A particle in a floor plan of five rectangles

A · · ·
B C D E

The columns are 2, 1, 2 and 2 wide, and the rows, from the top, 4 and 2 high. Bound the lowest eigenvalue λ of the continuum −∇² in the lettered region, with ψ = 0 on its walls. Then bound the probabilities of some well-occupied rectangles.

Bounds, including those on probabilities, are rounded outwards (lower ones down, upper ones up). Gaps and the probabilities' ranges come from the printed bounds.

Enlarging the region lowers λ, so the enclosing 7×6 box gives λ ≥ π²(1/49 + 1/36) ≥ 0.4755. Rounding it into a disc of the same area 22 also lowers it (Faber–Krahn), so λ ≥ 2.4048²π/22 ≥ 0.8258. Along a wall-to-wall chord of length ℓ, the kinetic energy is at least π²/ℓ² per unit probability. Summed over the axis-parallel chords through a point, 1/ℓ² is 1/49 + 1/36 = 85/1764 in B; 1/49 + 1/4 = 53/196 in C, D and E; 1/36 + 1/4 = 5/18 in A. So λ ≥ 85π²/1764 ≥ 0.4755.

The inscribed 7×2 rectangle BCDE gives λ ≤ 53π²/196 ≤ 2.669. A better trial state mixes the normalized ground states of two rectangles, each extended by zero: u₁ on BCDE (7×2, level 2.669) and u₂ on AB (2×6, level 2.742). Where they overlap, (∫uᵢuⱼ, ∫∇uᵢ·∇uⱼ) is (0.103, 0.0494) for u₁u₂. These are rounded to the safe side, and ψ = 5u₁ + 4u₂ has ∫ψ² ≥ 45.12 and ∫|∇ψ|² ≤ 112.573, so λ ≤ 2.495.

Hersch's method gives each shared edge its own number p, and adds p∫ψ² over that edge to the energy on one side and −p∫ψ² on the other, which changes nothing in total. Each rectangle then separates into intervals with these Robin coefficients at their ends (∞ at walls), and λ is at least the lowest rectangle's level. The table gives each interval's two coefficients and its ground state, with rounded constants and coordinates measured within the rectangle, and adds up the exact levels, each rounded down.

rectangle | x ends: ground state | y ends: ground state | level ≥
A | (∞, ∞): sin(πx/2) | (−0.6, ∞): sinh(0.589(4−y)) | 2.467 − 0.348 = 2.119
B | (∞, 0.5): sin(1.01x) | (∞, 0.6): sin(1.05y) | 1.028 + 1.093 = 2.121
C | (−0.5, 0.6): sinh(0.440(1−x) + 0.94) | (∞, ∞): sin(πy/2) | −0.194 + 2.467 = 2.273
D | (−0.6, 0.7): sinh(0.590(2−x) + 1.2) | (∞, ∞): sin(πy/2) | −0.349 + 2.467 = 2.118
E | (−0.7, ∞): sinh(0.570(2−x)) | (∞, ∞): sin(πy/2) | −0.326 + 2.467 = 2.141

Hence λ ≥ 2.118, set by D. Subdividing tightens this. Each row below uses the optimal p on its grid for the lower bound, and Rayleigh–Ritz with piecewise biquadratic functions for the upper one. Graded parts grow as 1:3:5:… from both ends.

parts per side | numbers p | functions | lower | upper | gap/upper | time
1 | 4 | 9 | 2.150 | 2.364 | 9.1% | 6 ms
2 equal | 28 | 57 | 2.195 | 2.330 | 5.8% | 10 ms
4 equal | 136 | 273 | 2.248 | 2.311 | 2.7% | 20 ms
8 equal | 592 | 1185 | 2.278 | 2.307 | 1.3% | 50 ms
8 graded | 592 | 1185 | 2.290 | 2.304 | 0.61% | 50 ms
16 graded | 2464 | 4929 | 2.2996 | 2.3034 | 0.16% | 0.3 s

The certificate's 2.118 closes 87% of the gap between Faber–Krahn's 0.8258 and the upper bound 2.3034.

Add a potential ±v where the ground state has probability P. As a trial state it gives λ(±v) ≤ λ ± vP, so with λ ≤ 2.3034, Hersch's lower bounds on λ(+v) and λ(−v) confine P.

place | v | λ(+v) ≥ | λ(−v) ≥ | proved range of P | best trial state
B | 0.2 | 2.3884 | 2.1946 | 42.5% to 54.4% | 48.4%
A | 0.2 | 2.3389 | 2.2399 | 17.7% to 31.8% | 24.3%
C | 0.5 | 2.3688 | 2.1982 | 13.0% to 21.1% | 16.8%
D | 0.2 | 2.3130 | 2.2737 | 4.8% to 14.9% | 9.6%